Exactly solvable pieces for the spin-2 Heisenberg model on the Lieb lattice

Spins 2 sit on the infinite Lieb lattice (a square lattice with an extra site on every bond). Its 2D cell has three sites (A, B1, B2), and B1(0,1) is B1 shifted by (0,1) cells. Each cell's four bonds are equivalent, with J = 1: A–B1, A–B1(0,1), A–B2, A–B2(1,0).
H = Σ J Sᵢ·Sⱼ counts each bond once, with ħ = 1. Bound the ground-state energy per site, e.

Decimal bounds are rounded outwards (lower ones down, upper ones up). Gaps and percentages come from the printed numbers.

Let c be the mean of ⟨S·S⟩ over the bonds. There are 4/3 bonds per site, so e = (4/3)c. An operator inequality on a small piece, averaged over its symmetry copies, constrains c in any state. Minimizing e under such constraints gives a lower bound. A piece's sites are numbered as listed, and a sum of spins shares its letter with its quantum number.

Single bonds allow −6 ≤ c ≤ 4, so e ≥ −8, with the optimum c = −6.

Stars.
(a) On the four-arm star {A, B1, B2, B1(0,1), B2(1,0)}, K = S₂+S₃+S₄+S₅ and T = S₁+K give S₁·K = (1/2)T(T+1) − (1/2)K(K+1) − 3, with minimum −18 at (K, T) = (8, 6) (next −16 at (7, 5), then −14 at (6, 4)). Its four bonds give 4c ≥ −18, which the last optimum's −24 violates.
By (a), e = (1/3)(4c) ≥ −6, now at c = −9/2.

Trial states give upper bounds.
Put B1 and B2 down and A up in every cell. Then 4 of 4 bonds are antiparallel, so c = −4 and e ≤ −16/3 < −5.3333.
On each antiparallel bond, with i up and j down, now apply exp(−2iθ SˣᵢSʸⱼ), and write s = sin θ, u = cos θ. These gates commute, and a partner of spin S shortens a site's mean spin by u^(2S). Summing 2S over a site's partners gives m = 16 (A) and 8 (B1, B2). With g = uᵐ⁻¹, a gated bond's ⟨S·S⟩ is multiplied by gᵢgⱼ + s(gᵢ + gⱼ):
  c = −4u²² − 4su⁷ − 4su¹⁵
At s = 0.09, c ≈ −4.3463 and e ≤ −5.7950.

Each row keeps the pieces above it, except in the last column. Gaps run from the exact fractions above to the −5.7950 of the gated state, relative to its magnitude.
pieces added | inequalities kept for these pieces (the strongest for each left side) | e ≥ | gap | e ≥ from these and single bonds
single bonds | 2 | −8.0000 | 38% | −8.0000
stars | 1 | −6.0000 | 3.5% | −6.0000

So −6.0000 ≤ e ≤ −5.7950.